A separable force with a repulsive part

(a) An s wave u(r), with u(0) = 0, has the energy ∫u′² − g(∫Au)² + h(∫Bu)², where A = e^(−r/2), B = e^(−2r), g = 12 and h = 100. Enclose its lowest energy E₀.
(b) As in (a), with g = 20.

Bounds are rounded outwards (lower ones down, upper ones up), and the test's values are rounded towards 1. Gaps and percentages come from the rounded numbers as printed.

(a) Dropping both positive terms, E₀ ≥ −g∫A² = −12(1) = −12. To keep the kinetic energy, let [·, ·] be the form of the inverse of κ² − d²/dr², so that [e^(−ar), e^(−br)] = 1/((a + b)(a + κ)(b + κ)). By Cauchy–Schwarz, E₀ ≥ −κ² exactly when g([A, A] − [A, B]²/(1/h + [B, B])) ≤ 1.

Without the repulsion, κ = 3 passes, as g[A, A] = 12(4/49) = 48/49 ≤ 1. So E₀ ≥ −9.

At κ = 7/3, [A, A] = 36/289, [A, B] = 36/1105 and [B, B] = 9/676. The test gives 12(36/289 − (36/1105)²/(197/8450)) ≤ 0.949, so E₀ ≥ −49/9.

At κ = 11/5, [A, A] = 100/729, [A, B] = 20/567 and [B, B] = 25/1764. The test gives 12(100/729 − (20/567)²/(533/22050)) ≥ 1.028, so E₀ < −121/25.

So −5.45 ≤ E₀ ≤ −4.84, a gap of 12% of the binding energy. Numerically (uncertified) E₀ ≈ −5.042. On the same scale the lower bounds −12.00, −9.00 and −5.45 miss it by 138%, 79% and 8.1%, and the upper by 4.0%.

(b) Dropping both positive terms, E₀ ≥ −g∫A² = −20(1) = −20.

Without the repulsion, κ = 4 passes, as g[A, A] = 20(4/81) = 80/81 ≤ 1. So E₀ ≥ −16.

At κ = 10/3, [A, A] = 36/529, [A, B] = 9/460 and [B, B] = 9/1024. The test gives 20(36/529 − (9/460)²/(481/25600)) ≤ 0.954, so E₀ ≥ −100/9.

At κ = 3, [A, A] = 4/49, [A, B] = 4/175 and [B, B] = 1/100. The test gives 20(4/49 − (4/175)²/(1/50)) ≥ 1.11, so E₀ < −9.

So −11.12 ≤ E₀ ≤ −9.00, a gap of 20% of the binding energy. Numerically (uncertified) E₀ ≈ −10.407. On the same scale the lower bounds −20.00, −16.00 and −11.12 miss it by 92%, 54% and 6.9%, and the upper by 14%.